Counting the levels of CaH²⁰⁺ under −7.03125 at R = 0.8

An electron in ℝ³ has H = −½Δ − 20/r_A − 1/r_B in atomic units, with A and B fixed 0.8 apart. How many states, not counting spin, lie below E = −7.03125?

Intervals for energies are rounded outwards (lower ends down, upper ends up). The percentage comes from the printed numbers.

The united atom, of charge 21, has n < 28/5 there, or 1 + 4 + 9 + 16 + 25 = 55 states. The classical phase space holds 57.8. None of this is a proof.

With ξ = (r_A+r_B)/0.8, η = (r_B−r_A)/0.8 and axial angular momentum ±m, 2r_Ar_B(H + 7.03125) splits into
X = −∂(ξ²−1)∂ + m²/(ξ²−1) + 2.25(ξ²−1) − 16.8ξ and Y = −∂(1−η²)∂ + m²/(1−η²) + 2.25(1−η²) − 15.2η.
Its positive prefactor keeps the number of negative directions, so each pair of eigenvalues with αᵢ + βⱼ < 0 is one level under −7.03125, whose united-atom name has l = j+m and n = i+l+1. On Laguerre and Legendre series X and Y are diagonal plus squares. Dropping all squares gives αᵢ ≥ 3(2i+m+1) − m²/4 − 42.56 and βⱼ ≥ l(l+1) − 15.2. Keeping the squares among the first N and L coefficients raises these floors, and setting the other coefficients to zero gives ceilings. That brackets the number of levels at each m:
N | L | m=0 | m=1 | m=2 | m=3 | m=4 | m≥5 | states | time
0 | 0 | 0–50 | 0–36 | 0–26 | 0–18 | 0–9 | 0–5 | 0–238 | 5 ms
2 | 3 | 5–42 | 5–29 | 4–18 | 3–9 | 1–3 | 0 | 31–160 | 30 ms
3 | 5 | 11–32 | 9–18 | 6–10 | 3–4 | 1 | 0 | 49–98 | 40 ms
4 | 7 | 14–23 | 10–15 | 6–8 | 3 | 1 | 0 | 54–77 | 40 ms
5 | 9 | 15–21 | 10–13 | 6–7 | 3 | 1 | 0 | 55–69 | 50 ms
6 | 12 | 15–19 | 10–11 | 6 | 3 | 1 | 0 | 55–61 | 60 ms
8 | 16 | 15–16 | 10 | 6 | 3 | 1 | 0 | 55–56 | 70 ms
12 | 22 | 15 | 10 | 6 | 3 | 1 | 0 | 55 | 0.1 s

Here are the eigenvalues, each certified to a unit in its last place, and the last β with which each α has a negative sum. All of them grow with m, so the first empty m ends the list.
m = 0: α = −28.3, −20.1, −13.9, −6.2, 3.9, 15.9, …; β = −9.5, 1.2, 9.7, 15.8, 22.6, 32.1, …. −28.3 pairs up to 22.6 (1sσ to 5gσ); −20.1 pairs up to 15.8 (2sσ to 5fσ); −13.9 pairs up to 9.7 (3sσ to 5dσ); −6.2 pairs up to 1.2 (4sσ, 5pσ); 3.9 pairs up to −9.5 (5sσ).
m = 1: α = −28.2, −19.3, −11.3, −2.0, 9.2, …; β = −3.5, 6.4, 14.5, 22.4, 32.0, …. −28.2 pairs up to 22.4 (2pπ to 5gπ); −19.3 pairs up to 14.5 (3pπ to 5fπ); −11.3 pairs up to 6.4 (4pπ, 5dπ); −2.0 pairs up to −3.5 (5pπ).
m = 2: α = −27.7, −18.1, −8.6, 2.0, …; β = 3.2, 12.8, 21.8, 31.8, …. −27.7 pairs up to 21.8 (3dδ to 5gδ); −18.1 pairs up to 12.8 (4dδ, 5fδ); −8.6 pairs up to 3.2 (5dδ).
m = 3: α = −27.1, −16.6, −6.0, …; β = 10.9, 21.0, 31.5, …. −27.1 pairs up to 21.0 (4fφ, 5gφ); −16.6 pairs up to 10.9 (5fφ).
m = 4: α = −26.3, −15.0, …; β = 19.9, 31.1, …. −26.3 pairs up to 19.9 (5gγ).
m = 5: α = −25.4, …; β = 30.6, …. No sum is negative.
That makes exactly 15 + 2×(10 + 6 + 3 + 1) = 55 states.

The last level in is 5sσ, in [−8.45, −8.44], and the first out is 6fσ, in [−6.31, −6.30]. Phase space was 5.1% too high.

At R = 1.6, X's last terms become 9(ξ²−1) − 33.6ξ, and Y's 9(1−η²) − 30.4η.
m = 0: α = −36.1, −28.6, −17.9, −3.8, 13.0, 32.0, …; β = −21.3, −3.8, 11.0, 22.8, 30.7, 38.4, …. −36.1 pairs up to 30.7 (1sσ to 5gσ); −28.6 pairs up to 22.8 (2sσ to 5fσ); −17.9 pairs up to 11.0 (3sσ to 5dσ); −3.8 pairs up to −3.8 (4sσ, 5pσ); 13.0 pairs up to −21.3 (5sσ).
m = 1: α = −34.9, −24.6, −11.8, 3.8, 21.8, …; β = −11.8, 4.5, 18.0, 28.7, 38.1, …. −34.9 pairs up to 28.7 (2pπ to 5gπ); −24.6 pairs up to 18.0 (3pπ to 5fπ); −11.8 pairs up to 4.5 (4pπ, 5dπ); 3.8 pairs up to −11.8 (5pπ).
m = 2: α = −32.9, −20.5, −5.8, 11.1, …; β = −1.9, 13.3, 26.1, 37.2, …. −32.9 pairs up to 26.1 (3dδ to 5gδ); −20.5 pairs up to 13.3 (4dδ, 5fδ); −5.8 pairs up to −1.9 (5dδ).
m = 3: α = −30.37, −16.21, −0.02, …; β = 8.57, 23.09, 35.89, …. −30.37 pairs up to 23.09 (4fφ, 5gφ); −16.21 pairs up to 8.57 (5fφ).
m = 4: α = −27.6, −11.8, …; β = 19.8, 34.2, …. −27.6 pairs up to 19.8 (5gγ).
m = 5: α = −24.5, …; β = 32.1, …. No sum is negative.
That makes exactly 15 + 2×(10 + 6 + 3 + 1) = 55 states.

At R = 3.2, X's last terms become 36(ξ²−1) − 67.2ξ, and Y's 36(1−η²) − 60.8η.
m = 0: α = −61.1, −44.2, −22.2, 3.6, 32.5, 64.3, …; β = −45.3, −15.5, 11.3, 34.4, 52.8, 63.0, …. −61.1 pairs up to 52.8 (1sσ to 5gσ); −44.2 pairs up to 34.4 (2sσ to 5fσ); −22.2 pairs up to 11.3 (3sσ to 5dσ); 3.6 pairs up to −15.5 (4sσ, 5pσ); 32.5 pairs up to −45.3 (5sσ).
m = 1: α = −54.1, −34.3, −10.2, 17.2, 47.6, …; β = −29.5, −1.2, 23.9, 44.9, 60.6, …. −54.1 pairs up to 44.9 (2pπ to 5gπ); −34.3 pairs up to 23.9 (3pπ to 5fπ); −10.2 pairs up to −1.2 (4pπ, 5dπ); 17.2 pairs up to −29.5 (5pπ).
m = 2: α = −46.7, −24.3, 1.6, 30.7, …; β = −13.5, 13.3, 36.7, 55.8, …. −46.7 pairs up to 36.7 (3dδ to 5gδ); −24.3 pairs up to 13.3 (4dδ, 5fδ); 1.6 pairs up to −13.5 (5dδ).
m = 3: α = −38.8, −14.3, 13.4, …; β = 2.8, 28.2, 50.0, …. −38.8 pairs up to 28.2 (4fφ, 5gφ); −14.3 pairs up to 2.8 (5fφ).
m = 4: α = −30.7, −4.3, …; β = 19.5, 43.5, …. −30.7 pairs up to 19.5 (5gγ).
m = 5: α = −22.4, …; β = 36.7, …. No sum is negative.
That makes exactly 15 + 2×(10 + 6 + 3 + 1) = 55 states.